Matching powers in a factorization for a sextic potential in five dimensions

(a) A particle in five dimensions has H = −∇² + V with V = 4r⁶ + 8r⁴ − 39r²/4 (ħ²/2m = 1). E₀ is its lowest energy. Choose the factorization so as to cancel as much of V as possible. Does it give E₀ exactly?
(b) A particle in five dimensions has H = −∇² + V with V = 4r⁶ + 8r⁴ − 55r²/4 (ħ²/2m = 1). E₀ is its lowest energy with angular momentum ℓ = 1. The rest is as in (a).

Bounds are rounded outwards (lower ones down, upper ones up). Gaps and percentages come from the rounded numbers as printed.

(a) The ground state has no node, so work among radial states. Here ∇²ψ = ψ″ + 4ψ′/r, with weight r⁴.

For real W(r), integrating ‖ψ′ + Wψ‖² by parts gives H = A†A + U, with A = d/dr + W and U = V + div W − W², where div W = W′ + 4W/r (it is enough to treat ψ that vanish near r = 0). As A†A ≥ 0, E₀ ≥ inf U, and a number lies under U if the difference can be written with no negative term. Take W = ar³ + br, and cancel the coefficients in U of
  r⁶: 4 − a² = 0, take a = 2
  r⁴: 8 − 2ab = 8 − 4b = 0, so b = 2

With W = 2r³ + 2r,
  div W = 14r² + 10 and W² = 4r⁶ + 8r⁴ + 4r²
  U = r²/4 + 10
  U − 10 = r²/4 ≥ 0
so E₀ ≥ 10, though not with equality, as U isn't constant.

It pays to cancel less. For W = 99r³/50 + 51r/25,
  div W = 693r²/50 + 51/5 and W² = 9801r⁶/2500 + 5049r⁴/625 + 2601r²/625
  U = 199r⁶/2500 − 49r⁴/625 − 129r²/2500 + 51/5
  U − 152/15 = (r² − 1)²(199r²/2500 + 1/15) + 53r⁴/3750 + 4r²/1875 ≥ 0
so E₀ ≥ 152/15 > 10.133.

Upper bound. The mean energy of any trial state is at least E₀. The state ψ = e^(−ar²/2) has ⟨rⁿ⁺²⟩/⟨rⁿ⟩ = (n + 5)/(2a), and kinetic energy 5a/2. So ⟨H⟩ = 5a/2 + 315/(2a³) + 70/a² − 195/(8a), which has a minimum near a = 4.00, and a = 4 gives E₀ ≤ 10 + 315/128 + 35/8 − 195/32 = 1375/128 < 10.743.

A more flexible state does better. Take ψ = (1 + 4r²)φ with φ = e^(−3r²), so that ψ′/φ = 2r − 24r³. Averaging over the normalized φ², ⟨rⁿ⁺²⟩/⟨rⁿ⟩ = (n + 5)/12, so ⟨r²⟩ = 5/12, ⟨r⁴⟩ = 35/144, ⟨r⁶⟩ = 35/192, ⟨r⁸⟩ = 385/2304 and ⟨r¹⁰⟩ = 5005/27648. Then
  norm = ⟨16r⁴ + 8r² + 1⟩ = 35/9 + 10/3 + 1 = 74/9
  kinetic = ⟨576r⁶ − 96r⁴ + 4r²⟩ = 105 − 70/3 + 5/3 = 250/3
  potential = ⟨64r¹⁰ + 160r⁸ − 88r⁶ − 70r⁴ − 39r²/4⟩ = 5005/432 + 1925/72 − 385/24 − 1225/72 − 65/16 = 65/54
and E₀ ≤ (250/3 + 65/54)/(74/9) = 4565/444 < 10.282.

So 10.133 ≤ E₀ ≤ 10.282, a gap of 1.2% of the zero-point energy (12.6). Numerically (uncertified) E₀ ≈ 10.1675. On the same scale the lower bounds 10.000 and 10.133 miss it by 1.3% and 0.27%, and the upper bounds 10.743 and 10.282 by 4.6% and 0.91%.

(b) Writing ψ = rYf(r), with Y a spherical harmonic, makes f a radial function in 7 dimensions, with ∇²f = f″ + 6f′/r and weight r⁶.

For real W(r), integrating ‖f′ + Wf‖² by parts gives H = A†A + U, with A = d/dr + W and U = V + div W − W², where div W = W′ + 6W/r (it is enough to treat f that vanish near r = 0). Take W = ar³ + br, and cancel the coefficients in U of
  r⁶: 4 − a² = 0, take a = 2
  r⁴: 8 − 2ab = 8 − 4b = 0, so b = 2

With W = 2r³ + 2r,
  div W = 18r² + 14 and W² = 4r⁶ + 8r⁴ + 4r²
  U = r²/4 + 14
  U − 14 = r²/4 ≥ 0
so E₀ ≥ 14, though not with equality, as U isn't constant.

It pays to cancel less. For W = 199r³/100 + 203r/100,
  div W = 1791r²/100 + 1421/100 and W² = 39601r⁶/10000 + 40397r⁴/5000 + 41209r²/10000
  U = 399r⁶/10000 − 397r⁴/5000 + 391r²/10000 + 1421/100
  U − 71/5 = (r² − 1)²(399r²/10000 + 1/2500) + 6/625 ≥ 0
so E₀ ≥ 71/5 = 14.2.

Upper bound. The state f = e^(−ar²/2) has ⟨rⁿ⁺²⟩/⟨rⁿ⟩ = (n + 7)/(2a), and kinetic energy 7a/2. So ⟨H⟩ = 7a/2 + 693/(2a³) + 126/a² − 385/(8a), which has a minimum near a = 4.33, and a = 4 gives E₀ ≤ 14 + 693/128 + 63/8 − 385/32 = 1953/128 < 15.258.

A more flexible state does better. Take f = (1 + 4r²)φ with φ = e^(−3r²), so that f′/φ = 2r − 24r³. Averaging over the normalized φ², ⟨rⁿ⁺²⟩/⟨rⁿ⟩ = (n + 7)/12, so ⟨r²⟩ = 7/12, ⟨r⁴⟩ = 7/16, ⟨r⁶⟩ = 77/192, ⟨r⁸⟩ = 1001/2304 and ⟨r¹⁰⟩ = 5005/9216. Then
  norm = ⟨16r⁴ + 8r² + 1⟩ = 7 + 14/3 + 1 = 38/3
  kinetic = ⟨576r⁶ − 96r⁴ + 4r²⟩ = 231 − 42 + 7/3 = 574/3
  potential = ⟨64r¹⁰ + 160r⁸ − 152r⁶ − 102r⁴ − 55r²/4⟩ = 5005/144 + 5005/72 − 1463/24 − 357/8 − 385/48 = −28/3
and E₀ ≤ (574/3 − 28/3)/(38/3) = 273/19 < 14.369.

So 14.200 ≤ E₀ ≤ 14.369, a gap of 0.90% of the height above the bottom of the well (18.7). Numerically (uncertified) E₀ ≈ 14.2151. On the same scale the lower bounds 14.000 and 14.200 miss it by 1.2% and 0.081%, and the upper bounds 15.258 and 14.369 by 5.6% and 0.82%.